A colour centre with 7 nuclei, in a field

An electron spin 1/2 has H = 30 Sᶻ + Σ A S·I (model values, MHz) with 1 × ¹⁵N (I = 1/2, A = 30), 1 × ¹³C (I = 1/2, A = 8), 2 × ¹³C (I = 1/2, A = 4) and 3 × ¹³C (I = 1/2, A = 3). Bound the lowest energy E at M = Sᶻ + Σ Iᶻ = −2 and 0.

Bounds are rounded outwards (lower ones down, upper ones up), and the pieces' minima and the coefficients in Hψ/ψ are rounded down. Gains and percentages come from the printed bounds.

A star of bonds has no sign problem, so by Perron–Frobenius each group's total spin K is maximal in the lowest state, K = (1/2, 1/2, 1, 3/2). Give each a piece A S·K + βSᶻ − μm, with m = Sᶻ + Kᶻ. These sum to H − μM if Σβ = 30 + 3μ, and then E ≥ μM + the sum of their minima. Their lower Breit–Rabi levels are −A/4 − μm − ½√(A²(K+½)² + 2Aβm + β²), or AK/2 ± β/2 − μm in the stretched states m = ±(K+½). With μ = 0, β = (21, 6, 2, 1) gives E ≥ −25.810 − 7.000 − 4.465 − 4.029 = −41.304 at every M.

Barta's bound is E ≥ min Hψ/ψ for any ψ > 0, with the off-diagonal elements made negative. View a group as 2K qubits with n up, and take ψ = Π zⁿ. To the diagonal energy, flip-flops add −Σ|A|z(2K − n)/2 with the electron up, and −Σ|A|n/(2z) with it down.

M = −2. The basis state Sᶻ = −1/2, Kᶻ = (1/2, 1/2, −1, −3/2) gives E ≤ −(30 + 30×1/2 + 8×1/2 − 4×1 − 3×3/2)/2 = −20.25. With μ = −6 the minima are:
  A = 30, β = 9, at m = 0: −7.5 − ½√(30² + 9²) ≥ −23.161
  A = 8, β = 3, at m = 0: −2 − ½√(8² + 3²) ≥ −6.273
  A = 4, β = 0, at m = −3/2 (stretched): 2 + 0 − 9 ≥ −7.000
  A = 3, β = 0, at m = −2 (stretched): 2.25 + 0 − 12 ≥ −9.750
So E ≥ −23.161 − 6.273 − 7.000 − 9.750 + 12 = −34.184. With z = (1.7, 1.5, 0.43, 0.29), Hψ/ψ is at least:
  electron up, Σn = 1: −33.275 + 40.5n₁ + 10n₂ + 2.86n₃ + 1.935n₄, least at (0, 0, 0, 1): −31.34
  electron down, Σn = 2: −1.25 − 23.824n₁ − 6.667n₂ − 6.652n₃ − 6.673n₄, least at (1, 0, 0, 1): −31.747
So E ≥ −31.747 by Barta. Diagonalizing 12 states certifies [−27.7561, −27.7560], with ⟨Kᶻ⟩ ≈ (0.31, 0.39, −0.93, −1.46).

M = 0. The basis state Sᶻ = −1/2, Kᶻ = (1/2, 1/2, 1, −3/2) gives E ≤ −(30 + 30×1/2 + 8×1/2 + 4×1 − 3×3/2)/2 = −24.25. With μ = −1 the minima are:
  A = 30, β = 15.3, at m = 0: −7.5 − ½√(30² + 15.3²) ≥ −24.339
  A = 8, β = 4.1, at m = 0: −2 − ½√(8² + 4.1²) ≥ −6.495
  A = 4, β = 3.4, at m = −1/2: −1 − 0.5 − ½√(6² − 13.6 + 3.4²) ≥ −4.414
  A = 3, β = 4.2, at m = −1: −0.75 − 1 − ½√(6² − 25.2 + 4.2²) ≥ −4.417
So E ≥ −24.339 − 6.495 − 4.414 − 4.417 = −39.665. With z = (1.85, 1.85, 1.85, 1), Hψ/ψ is at least:
  electron up, Σn = 3: −45.8 + 42.75n₁ + 11.4n₂ + 5.7n₃ + 3n₄, least at (0, 0, 0, 3): −36.8
  electron down, Σn = 4: −1.25 − 23.109n₁ − 6.163n₂ − 3.082n₃ − 3n₄, least at (1, 1, 2, 0): −36.686
So E ≥ −36.8 by Barta. Diagonalizing 22 states certifies [−30.6435, −30.6434], with ⟨Kᶻ⟩ ≈ (0.36, 0.44, 0.52, −0.97).

Each bound's distance from the upper end of E's enclosure, relative to that end's gain below the basis state. The last two bounds optimize a log ψ that is quadratic in the n's:
M | gain | pieces | Barta | quadratic, lower | quadratic, upper
−2 | 7.506 | 86% | 53% | −27.7561 (<0.01%) | −27.7560 (<0.01%)
0 | 6.3934 | 141% | 96.3% | −30.89 (3.9%) | −30.6360 (0.12%)